The lowest ¹P° level of Ti¹⁸⁺, by a homotopy in the repulsion

Ti¹⁸⁺ has four electrons around a clamped point nucleus of charge Z = 22. In the continuum, H = Σᵢ(pᵢ²/2 − 22/rᵢ) + Σᵢ<ⱼ 1/rᵢⱼ hartree. The sector ¹P° has spin 0, L = 1 and odd parity, with multiplets at E₁ ≤ E₂ ≤ …. Enclose E₁, starting from the fact that E₅ and the levels below it are at least what they would be without repulsion.

Bounds on energies are rounded outwards (lower ones down, upper ones up). Gaps and distances come from the printed numbers.

In lengths 1/Z, H/Z² = H₀ + λV, where H₀ is hydrogenic, V is the repulsion and λ = 1/Z. As V ≥ 0, each level eₖ(λ) rises with λ, so a lower bound proved at one λ holds at all larger ones. Near λ = 0:
k | configuration | eₖ(0) | slope
1 | 1s²2s2p | −5/4 ≥ −1.25000 | 1.6827
2 | 87.6% 1s²2s3p, 11.3% 1s²2p3s and 1.1% 1s²2p3d | −85/72 ≥ −1.18056 | 1.3204
3 | 88.5% 1s²2p3s, 11.5% 1s²2s3p and traces of others | −85/72 ≥ −1.18056 | 1.3837
4 | 98.9% 1s²2p3d, 0.9% 1s²2s3p and 0.2% 1s²2p3s | −85/72 ≥ −1.18056 | 1.4385
5 | 98.0% 1s²2s4p, 1.6% 1s²2p4s and 0.4% 1s²2p4d | −37/32 ≥ −1.15625 | 1.1977

Temple's inequality needs a lower bound on e₂ above the trial energy. To first order, e₁ passes e₂(0) at Z = 1.6827/0.06944 = 24.2. So we start higher, from ρ = e₅(0), and raise λ, if there's room, until the level beneath has nearly reached ρ. The Lehmann–Goerisch method, in ball arithmetic, then bounds all levels under ρ from below, and the best bound so far on the top one is the next ρ. The trial functions are sums of Gaussians exp(−Σ aᵢⱼ rᵢ·rⱼ) times one component of a vector u, with u linear in the rᵢ, projected on ¹P°.

1. λ = 0.0119, with ρ = −1.15625 ≤ e₅. First order would put e₄ at −1.1634. With 360 Gaussians (610 s) the Ritz values are −1.23012, −1.16494, −1.16420 and −1.16356, and the lower bounds −1.23040, −1.17217, −1.16769 and −1.16748. The top Ritz value is 0.00731 below ρ, and the new bound on e₄ is 0.00392 below that.
2. λ = 0.0119, with ρ = −1.16748 ≤ e₄. First order would put e₃ at −1.1641. With 320 Gaussians (480 s) the Ritz values are −1.23013, −1.16494 and −1.16421. The last isn't below ρ, so the step fails, and we keep e₃ ≥ −1.16769.
3. λ = 0.0119, with ρ = −1.16769 ≤ e₃. First order would put e₂ at −1.1648. With 280 Gaussians (360 s) the Ritz values are −1.23013 and −1.16494. The last isn't below ρ, so the step fails, and we keep e₂ ≥ −1.17217.

So E₂ ≥ −1.17217Z² for every Z ≤ 84.0. The chain has kept 35% of the distance from e₂(0) to e₅(0). With this ρ, one vector of 240 Gaussians, reoptimized for each Z, gives the following, where gaps are relative to the upper bound's rise above e₁(0).
Z | e₁ ≤ | distance below ρ | e₁ ≥ | gap
21 (Sc¹⁷⁺) | −1.172441 | 0.000271 | −1.176720 | 5.5%
22 (Ti¹⁸⁺) | −1.175854 | 0.003684 | −1.176181 | 0.44%
23 (V¹⁹⁺) | −1.178979 | 0.006809 | −1.179143 | 0.23%
25 (Mn²¹⁺) | −1.184502 | 0.012332 | −1.184585 | 0.13%

For Z = 22, multiplying by 484 gives −569.272 ≤ E₁ ≤ −569.113 and E₂ − E₁ ≥ 1.7. The bare e₂(0) would have been 0.0047 too low. No such chain can start above H₀'s continuum, which is no higher than −9/8 in this sector. To first order e₁ gets there at Z = 13.